Temple and Lehmann bounds for the Morse potential in the d wave

In the continuum in three dimensions, H = −∇² + V(r) (ħ = 1, mass ½), with V(r) = 300(2e^(−2r) − 2e^(−r)). Bound the lowest level E with ℓ = 2, using N-term polynomials in r times r³ e^(−4r) or in r² times r³ e^(−2r²) as reduced radial functions. Errors are relative to the binding energy.

Bounds are rounded outwards (lower ones down, upper ones up), and Temple's parameter ρ is rounded down. Errors and the gap come from the printed numbers.

Temple's bound, E ≥ ⟨H⟩ − σ²/(ρ − ⟨H⟩) with σ² = ⟨H²⟩ − ⟨H⟩², follows from (H − E)(H − ρ) ≥ 0. It needs a ρ above ⟨H⟩ and no higher than the rest of this sector's spectrum. Interval arithmetic shows V + 6/r² ≥ −0.23 + 1.3254/sinh²(0.47r) − 171.895544 sech²(0.47r). That Pöschl–Teller potential, a constant plus α²s(s − 1)/sinh²(αr) − α²b(b + 1) sech²(αr) with α = 0.47, s = 3 and b = 27.4, adds −α²(b − s − 2n)² to that constant for n nodes. It therefore has its second level at −0.23 − (0.47·22.4)² ≈ −111.07, so take ρ = −112. For reference, node counting gives −126.638252 < E < −126.638251. The tables give the N-term Ritz upper bound, that state's variance and Temple bound, and Lehmann's lower bound. Brackets give errors from the middle of the node count's interval.

For u = r³ e^(−4r), Hu/u = 24/r − 16 − 600e^(−r) + 600e^(−2r). ⟨1/r⟩ = 4/3 ≈ 1.333333, ⟨e^(−r)⟩ = 2097152/4782969 ≈ 0.4384624 and ⟨e^(−2r)⟩ = 0.2097152, so ⟨H⟩ ≈ −121.2483. The square is 576/r² − 768/r + 256 − 28800e^(−r)/r + 19200e^(−r) + 28800e^(−2r)/r + 340800e^(−2r) − 720000e^(−3r) + 360000e^(−4r), so ⟨H²⟩ ≈ 1228.80 − 1024.00 + 256.00 − 18941.58 + 8418.48 + 10066.33 + 71470.94 − 77484.28 + 21069.96 ≈ 15060.7 and σ² ≈ 359.5. Temple subtracts 359.5/9.248 ≈ 38.87.
With u normalized and ru added, the matrices of 1, H and H² are S ≈ [[1, 0.875], [0.875, 0.875]], H ≈ [[−121.248, −106.535], [−106.535, −103.416]] and G ≈ [[15060.7, 13156.3], [13156.3, 12474.8]]. From the unrounded entries, Ritz's equation is λ² + 210.941λ + 10873.3 ≈ 0. Lehmann's bound, the best Temple bound in the span, is the root below ρ of det(G − ρH − λ(H − ρS)), here λ² + 203.353λ + 7812.92 ≈ 0.
N | Ritz | its σ² | its Temple bound | Lehmann
1 | −121.2 (4.3%) | 359 | −161 (27%) | −161 (27%)
2 | −121.3 (4.2%) | 329 | −157 (24%) | −152 (20%)
3 | −125.16 (1.2%) | 88.8 | −132.0 (4.2%) | −131.0 (3.4%)
4 | −125.96 (0.54%) | 97.1 | −133.0 (5.0%) | −130.2 (2.8%)
6 | −126.42 (0.17%) | 18.0 | −127.7 (0.84%) | −127.41 (0.61%)
8 | −126.570 (0.054%) | 16.4 | −127.7 (0.84%) | −127.12 (0.38%)
At N = 8 (0.2 s), the Ritz state's innermost 1% of probability carries 75% of σ², and its outermost 1% carries 8%.

For u = r³ e^(−2r²), Hu/u = 28 − 16r² − 600e^(−r) + 600e^(−2r). ⟨r²⟩ = 7/8 = 0.875, ⟨e^(−r)⟩ ≈ 0.417550023794 and ⟨e^(−2r)⟩ ≈ 0.184370483546, so ⟨H⟩ ≈ −125.90772415. The square is 784 − 896r² + 256r⁴ − 33600e^(−r) + 19200r²e^(−r) + 393600e^(−2r) − 19200r²e^(−2r) − 720000e^(−3r) + 360000e^(−4r), so ⟨H²⟩ ≈ 784.000 − 784.000 + 252.000 − 14029.681 + 6168.344 + 72568.222 − 2397.498 − 61729.338 + 15055.508 ≈ 15887.56 and σ² ≈ 34.80. Temple subtracts 34.80/13.91 ≈ 2.502.
Adding r²u gives S ≈ [[1, 0.875], [0.875, 0.984375]], H ≈ [[−125.908, −109.089], [−109.089, −116.911]] and G ≈ [[15887.6, 13647], [13647, 14027.1]]. From the unrounded entries, Ritz's equation is λ² + 228.3258λ + 12889.89 ≈ 0. Lehmann's is λ² + 224.9712λ + 12400.29 ≈ 0.
N | Ritz | its σ² | its Temple bound | Lehmann
1 | −125.90 (0.58%) | 34.8 | −128.5 (1.5%) | −128.5 (1.5%)
2 | −126.13 (0.40%) | 33.0 | −128.5 (1.5%) | −128.4 (1.4%)
3 | −126.30 (0.27%) | 23.5 | −128.0 (1.1%) | −127.8 (0.92%)
4 | −126.518 (0.095%) | 10.1 | −127.22 (0.46%) | −127.10 (0.36%)
6 | −126.6309 (0.0058%) | 0.827 | −126.688 (0.039%) | −126.683 (0.035%)
8 | −126.63803 (0.00017%) | 0.0320 | −126.6403 (0.0016%) | −126.6402 (0.0015%)
At N = 8 (1.6 s), the Ritz state's innermost 1% of probability carries 26% of σ², and its outermost 1% carries 46%. The node count's ρ = −103.7 would take Lehmann's bound to −126.63884 (0.00046%).

With ρ = −112, the tables give at best −126.6402 ≤ E ≤ −126.63803, a gap of 0.0017%.